Weighted cluster bounds for the extended Hubbard model on the two-leg ladder with flux π at n = 1

Spin-½ electrons move on an infinite one-dimensional lattice with sites A and B in each cell. Each cell's bonds, with the far end's cell offset in brackets, are of two types:
  α: A–A(1), with t = 1; B–B(1), with t = −1
  β (rungs): A–B, with t = 1.5
Each site has three bonds.

  H = Σ_bonds [−t T_ij + V q_i q_j] + Σ_sites (U/2) q_i²,

with T_ij = Σ_σ (c†_iσ c_jσ + h.c.) and q_i = n_i − 1. Here V = 0.5 and U = 6. There is n = 1 electron per site, and e is the ground-state energy per site. How well do clusters of 2 to 8 sites bound e from below?

Bounds are rounded outwards (lower ones down, upper ones up), and levels are rounded down unless marked “about”. Unless stated otherwise, gaps and percentages come from the printed numbers.

Single bonds. Sharing each site's terms equally among its bonds writes H as a sum of two-site operators h.
  α, 2 per cell: h = −T_12 + 0.5 q_1 q_2 + (q_1² + q_2²). Its covalent and even ionic singlets form [[0, −2], [−2, 1.5]]. With N = 0 to 4 electrons the lowest levels are 2.5, 0, 0.75 − 0.25√73 ≥ −1.3861, 0 and 2.5.
  β, 1 per cell: h = −1.5 T_12 + 0.5 q_1 q_2 + (q_1² + q_2²). Its covalent and even ionic singlets form [[0, −3], [−3, 1.5]]. The levels are 2.5, −0.5, 0.75 − 0.75√17 ≥ −2.3424, −0.5 and 2.5.
The minima add, so e ≥ [2 × (−1.3861) − 2.3424]/2 = −2.5573.

Upper bounds come from trial states. Uncorrelated sites, filled at random so as to minimize just the on-site terms, have energy 0. A Hartree–Fock state in a doubled cell (local spins up to 0.34, hardly any net spin) gives e ≤ −0.7598. Matrix-product states of bond dimension 16, 40 and 100 give e ≤ −0.9803, −0.9868 and −0.9869. A gap is the distance from a lower bound to −0.9869, relative to the energy 0.9869 gained over the uncorrelated sites.

Anderson's clusters. Averaging a ground state over the lattice's symmetries keeps its energy and gives equivalent terms equal means. All sites are equivalent. Symmetries may change signs of c, so within a type a hopping on a bond of opposite t counts with a minus sign. So if a cluster operator h has the same total coefficient, for each type of term, as one cell of H, then 2e = ⟨h⟩, which is at least the lowest level λ of h over all sectors of particle number and Sᶻ. Particle–hole symmetry makes a chemical potential unnecessary. A cluster's means refer to the lowest state of h, or to a mixture if there are several. The table gives the lower bound on e when each total is shared equally, and when the shares are optimized. Sites are named by position, so B1 is site B of cell 1.
row | sites | shape | bonds | largest sector | equal weights | optimized | gap | seconds
(a) | A0 B0 A1 | path | 1α 1β | 9 | −1.6840 | −1.4995 | 52% | <0.1
(b) | A0 B0 A1 B1 | 4-ring | 2α 2β | 36 | −1.4607 | −1.4607 | 48% | <0.1
(c) | A0 A1 B1 A2 | star | 2α 1β | 36 | −1.3685 | −1.0900 | 10% | <0.1
(d) | A0 B0 A1 B1 A2 | 4-ring, one dangling site | 3α 2β | 100 | −1.2691 | −1.0660 | 8.0% | 0.2
(e) | A0 B0 A1 B1 A2 B2 | two 4-rings | 4α 3β | 400 | −1.1827 | −1.0343 | 4.8% | 0.3
(f) | A0 B0 A1 B1 A2 B2 A3 | two 4-rings, one dangling site | 5α 3β | 1225 | −1.1626 | −1.0175 | 3.1% | 2
(g) | A0 B0 A1 B1 A2 B2 A3 B3 | three 4-rings | 6α 4β | 4900 | −1.1178 | −1.0079 | 2.1% | 8
Optimized, (c) with 4 sites beats every equal-weight row. At equal size, optimized (c) beats (b) despite having fewer bonds.

Number the sites as listed, from 1. Row (a) has bonds α 13, β 12. Its optimized weights round to
  h = −2 T_13 − 1.5 T_12 + 5.03 q_1² − 0.17 q_2² + 1.14 q_3² + q_1 q_3 + 0.5 q_1 q_2.
With 0, 1, 2, … electrons the lowest levels are about 7.50, −0.08, −2.997, −2.999, −2.997, −0.08, 7.50. The proved minimum gives e ≥ −2.9992/2 = −1.4996. A separate certificate, not shown, has less rounded coefficients, and its own minimum over all particle numbers gives −1.4995.

Row (d) has bonds α 13 24 35, β 12 34. Its optimized weights round to
  h = −1.01 T_13 + 0.06 T_24 − 0.93 T_35 − 0.12 T_12 − 1.38 T_34 + 0.49 q_1² − 0.08 q_2² + 4.52 q_3² + 1.1 q_4² − 0.03 q_5² + 0.4 q_1 q_3 + 0.26 q_2 q_4 + 0.34 q_3 q_5 − 0.15 q_1 q_2 + 0.65 q_3 q_4.
The levels are about 7.50, 0.87, −1.64, −2.09, −2.136, −2.133, −2.136, −2.09, −1.64, 0.87, 7.50. The proved minimum gives e ≥ −2.1361/2 ≥ −1.0681. A separate certificate with less rounded coefficients gives −1.0660.

Row (e) has bonds α 13 24 35 46, β 12 34 56. Its optimized weights round to
  h = −(T_13 + T_35)/2 + (T_24 + T_46)/2 − 0.08(T_12 + T_56)/2 − 1.42 T_34 + 0.19(q_1² + q_5²)/2 + 0.19(q_2² + q_6²)/2 + 2.81 q_3² + 2.81 q_4² + 0.5(q_1 q_3 + q_3 q_5)/2 + 0.5(q_2 q_4 + q_4 q_6)/2 − 0.23(q_1 q_2 + q_5 q_6)/2 + 0.73 q_3 q_4.
The levels are about 7.50, 1.95, −1.44, −1.73, −2.00, −2.024, −2.069, −2.024, −2.00, −1.73, −1.44, 1.95, 7.50. The proved minimum gives e ≥ −2.0686/2 = −1.0343.

Row (f) has bonds α 13 24 35 46 57, β 12 34 56. In its certificate, h is the sum over rows of the coefficient times the average of the operators.
operators | equal share | mean at equal shares (uncertified) | optimized coefficient, rounded
T_ij on α bonds, total −2:
  T_13 | 1/5 | 0.91 | −0.45
  −T_24 | 1/5 | 0.91 | −0.33
  T_35 | 1/5 | 0.84 | −0.67
  −T_46 | 1/5 | 0.88 | −0.33
  T_57 | 1/5 | 0.69 | −0.22
T_ij on β bonds, total −1.5:
  T_12 | 1/3 | 1.45 | 0.01
  T_34 | 1/3 | 1.27 | −1.21
  T_56 | 1/3 | 1.34 | −0.3
q_i², total 6:
  q_1² | 1/7 | 0.27 | 0.17
  q_2² | 1/7 | 0.27 | 0.06
  q_3² | 1/7 | 0.32 | 2.4
  q_4² | 1/7 | 0.32 | 1.88
  q_5² | 1/7 | 0.29 | 1.12
  q_6² | 1/7 | 0.26 | 0.39
  q_7² | 1/7 | 0.08 | −0.02
q_i q_j on α bonds, total 1:
  q_1 q_3 | 1/5 | −0.09 | 0.25
  q_2 q_4 | 1/5 | −0.08 | 0.16
  q_3 q_5 | 1/5 | −0.08 | 0.26
  q_4 q_6 | 1/5 | −0.08 | 0.29
  q_5 q_7 | 1/5 | −0.06 | 0.04
q_i q_j on β bonds, total 0.5:
  q_1 q_2 | 1/3 | −0.17 | 0.06
  q_3 q_4 | 1/3 | −0.14 | 0.16
  q_5 q_6 | 1/3 | −0.15 | 0.28
The levels are about 7.50, 3.31, 0.51, −1.00, −1.69, −1.93, −2.033, −2.035, −2.033, −1.93, −1.69, −1.00, 0.51, 3.31, 7.50. The proved minimum gives e ≥ −2.0353/2 ≥ −1.0177. A separate certificate with less rounded coefficients gives −1.0175. Equal weights let ⟨q_4²⟩ exceed ⟨q_7²⟩ by 0.24, and the optimum brings both to about 0.26.

Reweighting (f) gains 0.1451, or 83% of its gap at equal weights. By the unrounded bounds of separate runs, reweighting only q_i² gives 51% of that gain, only T_ij gives 8% and only q_i q_j gives 2%. Reweighting all but q_i² gives 15%, all but T_ij gives 76% and all but q_i q_j gives over 99%.

The gap 0.0306 of (f) splits among the terms of H by the difference of their uncertified means (each T as on the first bond of its type):
term | coefficient per site | mean in the bound | in the best trial state | part of the gap
T_ij on α bonds | −1 | 0.7716 | 0.6719 | 0.0997
T_ij on β bonds | −0.75 | 1.2817 | 1.3601 | −0.0588
q_i² | 3 | 0.2594 | 0.2552 | −0.0126
q_i q_j on α bonds | 0.5 | −0.0586 | −0.0480 | 0.0053
q_i q_j on β bonds | 0.25 | −0.1338 | −0.1460 | −0.0031
These approximate parts add up to 0.0305.

Result: −1.0079 ≤ e ≤ −0.9869, a gap of 2.1%. The lower bound comes from row (g), by a separate certificate that is not shown. The best mean-field energy found, −0.7598, is too high by 0.2271 to 0.2481.